A one-dimensional cluster A₂B₂ with contact forces

The real line holds two bosons A of mass 1 and two bosons B of mass 1. H = Σpᵢ²/2mᵢ + Σgᵢⱼδ(xᵢ − xⱼ) over six pairs (ħ = 1), where g(AA) = 1, g(AB) = −3 and g(BB) = 0. Is A₂B₂ stable, and where is the bottom E of its spectrum?

Decimal bounds, including those on the margin of stability, are rounded outwards (lower ones down, upper ones up). Percentages come from the printed bounds.

A pair of reduced mass μ has the cusp exp(−κ|x|), with κ = −μg: κ(AA) = −1 × 1/2 = −1/2, κ(AB) = 3 × 1/2 = 3/2 and κ(BB) = 0 × 1/2 = 0. So AB is bound at −½ × 3/2 × 3 = −9/4.

Hall–Post: the internal kinetic energy is the sum of the pairs' relative ones with weights (mᵢ + mⱼ)/4, and each weight divides that pair's energy. Dropping the AA repulsion leaves E ≥ −4 × (9/4)/(1/2) = −18.

Barta: E is at least the least Hψ/ψ of any positive ψ. The product ψ of the six cusps cancels every δ, and decays in each gap at the rate a = Σκ of the pairs spanning it. With vᵢ = −∂ᵢ ln ψ/mᵢ, the four orderings up to reflection have
ordering | a | v | Hψ/ψ = −Σ½mv² | probability
AABB | 5/2, 6, 3 | −5/2, −7/2, 3, 3 | −25/8 − 49/8 − 9/2 − 9/2 = −73/4 | 25/146
ABAB | 5/2, 5/2, 3 | −5/2, 0, −1/2, 3 | −25/8 − 1/8 − 9/2 = −31/4 | 30/73
ABBA | 5/2, 5/2, 5/2 | −5/2, 0, 0, 5/2 | −25/8 − 25/8 = −25/4 | 18/73
BAAB | 3, 5/2, 3 | −3, 1/2, −1/2, 3 | −9/2 − 1/8 − 1/8 − 9/2 = −37/4 | 25/146
The least value, in AABB, proves E ≥ −73/4 = −18.2500. The probabilities go as 1/Πa, halved for ABBA and BAAB with no separate mirror image, and averaging gives E ≤ −2755/292 ≤ −9.4349.

The v need not be a gradient. Squaring ∂ᵢ + mᵢvᵢ proves E ≥ −max Σ½mv² whenever the separation speeds of two neighbours, before and after their exchange, add up to at least −2g: −2 for AA, 6 for AB and 0 for BB. The optimum rounds to this, with v reversed and negated in mirror images.
ordering | v | Σ½mv²
AABB | −1.72, −2.72, 2.22, 2.22 | 10.1068
ABAB | −3, −0.64, 0.42, 3.24 | 10.0418
ABBA | −3.18, 0, 0, 3.18 | 10.1124
BAAB | −3.14, 0.5, −0.5, 3.14 | 10.1096
In ABAB, for instance, AB has 2.36 + 3.64 = 6 with BAAB, BA has 1.06 + 4.94 = 6 with AABB and AB has 2.82 + 3.18 = 6 with ABBA. Hence E ≥ −10.1124.

For an upper bound, let the rate in a gap depend freely on the two groups that it separates: a = 2.7 for A–AB₂, 3 for B–A₂B, 5.4 for A₂–B₂ and 3 for AB–AB.
ordering | probability | v | Σ½mv² | contacts Σga
AABB | 0.2169 | −2.7, −2.7, 2.4, 3 | 14.67 | 2.7 − 16.2 = −13.5
ABAB | 0.3905 | −2.7, −0.3, 0, 3 | 8.190 | −8.1 − 9 − 9 = −26.1
ABBA | 0.2169 | −2.7, −0.3, 0.3, 2.7 | 7.380 | −8.1 − 8.1 = −16.2
BAAB | 0.1757 | −3, 0, 0, 3 | 9.000 | −9 + 3 − 9 = −15
The unrounded entries give E ≤ −9.7067, and sums of 3, 8 and 24 such functions, with identical particles told apart and then symmetrized, give −9.7663, −9.8280 and −9.8472 (1.4 s).

Against E ≤ −9.8472, relative gaps are 83% for Hall–Post, 85% for Barta and 2.4% for the unrounded v, whose bound is −10.0852 (10 ms). Dropping the AA repulsion lowers that to −11.202. Uncertified, the optimum's multipliers (and the trial state) give probability 0.355 (0.393) to ABAB, 0.293 (0.245) to AABB and 0.181 (0.195) to ABBA, the trial state's three likeliest orderings, while ⟨δ⟩ is 0.95 (1.08) for AA, 1.76 (1.73) for AB and 1.23 (1.28) for BB.

The same bound on the fragments gives thresholds of at least −4.8231 for A + AB₂, −9/2 for AB + AB, at least −4.2122 for B + A₂B and 0 for A₂ + B₂. So A₂B₂ is stable, by at least 5.0241, or about 51% of |E|.